Lower bounds from spin-reflection positivity for a ring of 6 sites in the Hubbard model

The six sites have one orbital each, and the six bonds are 1–2–3–4–5–6 and 1–6. The Hamiltonian is H = −t Σ hᵢⱼ + U Σ nᵢ↑nᵢ↓, where hᵢⱼ = Σσ (c†ᵢσ cⱼσ + h.c.) hops along a bond. Here t = 1 and U = 2, so energies are in units of t.

E(M) is the lowest energy of this finite lattice model with six electrons and Sᶻ = M, that is, with total spin at least M. We certify these energies and the spin gap.

Bounds are rounded outwards (lower ones down, upper ones up, after a tiny safety margin that can shift even round values), unless marked ≈. Differences and percentages come from the printed numbers, and errors marked < are rounded up.

Sites 1, 3 and 5 form one sublattice, against three in the other, and we start from half the difference, M = 0. Exchange particles and holes for the down spins, with a sign on one sublattice. A state becomes a 20×20 matrix W, indexed by the occupations a of three up electrons and b of three down holes. H acts as L(W) = TW + WT + D∘W, where T is the spinless hopping, ∘ multiplies entries, and D(a, b) = 6 − 2a·b. The cross term is minus a Gram matrix.

Replacing a Hermitian W by |W| can't raise that term and changes no other, so some lowest state has W₀ ⪰ 0 (Lieb). If W ≻ 0 and L(W) ⪰ eW, then E(0) tr(W₀W) = tr(W₀L(W)) ≥ e tr(W₀W). This matrix form of Barta's bound needs only 20×20 factorizations for 400 amplitudes. The one-electron levels are ±2 and ±1 (twice). W = 1 has L(W) = 2T, so the lowest three give e ≈ 2×(−4.000) = −8.000. The best determinant found gives −4.99999 and a converged Lanczos vector −5.40945. Errors below are measured from the latter, as shares of the correlation energy between the two, 0.40946.

The matrix exp(−βT) is a projected spin-density-wave state, and multiplying its entries by exp(−gD), a Gutzwiller factor, keeps it positive. With tr W² = 1 and δ = 10⁻⁷ added to the diagonal, the largest e and the Rayleigh quotient bracket E(0) (a dash is below −100):

β | g = 0 | g = 0.05 | g = 0.1 | g = 0.2 | g = 0.3
0.3 | [−6.38, −3.3] | [−6.5, −3.1] | [−6.6, −2.9] | [−6.8, −2.5] | [−7.0, −2.1]
0.5 | [−5.84, −4.53] | [−5.95, −4.3] | [−6.07, −4.1] | [−6.28, −3.7] | [−6.5, −3.2]
0.7 | [−10.8, −5.06] | [−5.66, −4.99] | [−5.75, −4.87] | [−5.97, −4.51] | [−6.19, −4.0]
1.5 | [–, −5.13] | [−28, −5.28] | [−11.8, −5.371] | [−5.59, −5.372] | [−5.75, −5.16]
3 | [–, −5.00] | [−47, −5.18] | [−20, −5.310] | [−16, −5.385] | [−13.3, −5.25]
10 | [–, −5.00] | [−95, −5.18] | [−48, −5.30] | [−24, −5.383] | [−16, −5.25]

The best lower bound here, at β = 1.5 and g = 0.2, errs by 44%, and the best upper bound, at β = 3 and g = 0.2, by 6.0%. The latter state's own lower bound is worse than that of W = 1. Lanczos vectors grown from W = 1 needn't be positive, so δ is tuned for their lower bounds.

steps | least eigenvalue of W | δ | E(0) ≥ | error | E(0) ≤ | error
4 | −0.02 | 0.1 | −5.76 | 86% | −5.138 | 66%
8 | 0.004 | 0.01 | −5.435 | 6.2% | −5.40936 | 0.022%
12 | 0.003 | 3×10⁻⁵ | −5.40958 | 0.032% | −5.40945 | <0.003%

After 16 Lanczos steps, W's eigenvalues begin 0.958, 0.202, 0.106, 0.106 and 0.083. With δ = 10⁻⁷ it proves −5.40946 ≤ E(0) ≤ −5.40945, in <0.01 s. Other sectors go the same way.

M | size of W | free electrons | E(M) ≥ | E(M) ≤ | E(M) − E(M − 1)
0 | 20 | −8.000 | −5.4095 | −5.4094 | –
1 | 15 | −6.000 | −4.0964 | −4.0963 | [1.3130, 1.3132]
2 | 6 | −4.000 | −2.5569 | −2.5568 | [1.5394, 1.5396]
3 | 1 | 0.000 | 0.0000 | 0.0000 | [2.5568, 2.5569]

So the ground state is a singlet, and the lowest state of higher spin is 1.3130 to 1.3132 above it, against 2.000 for free electrons.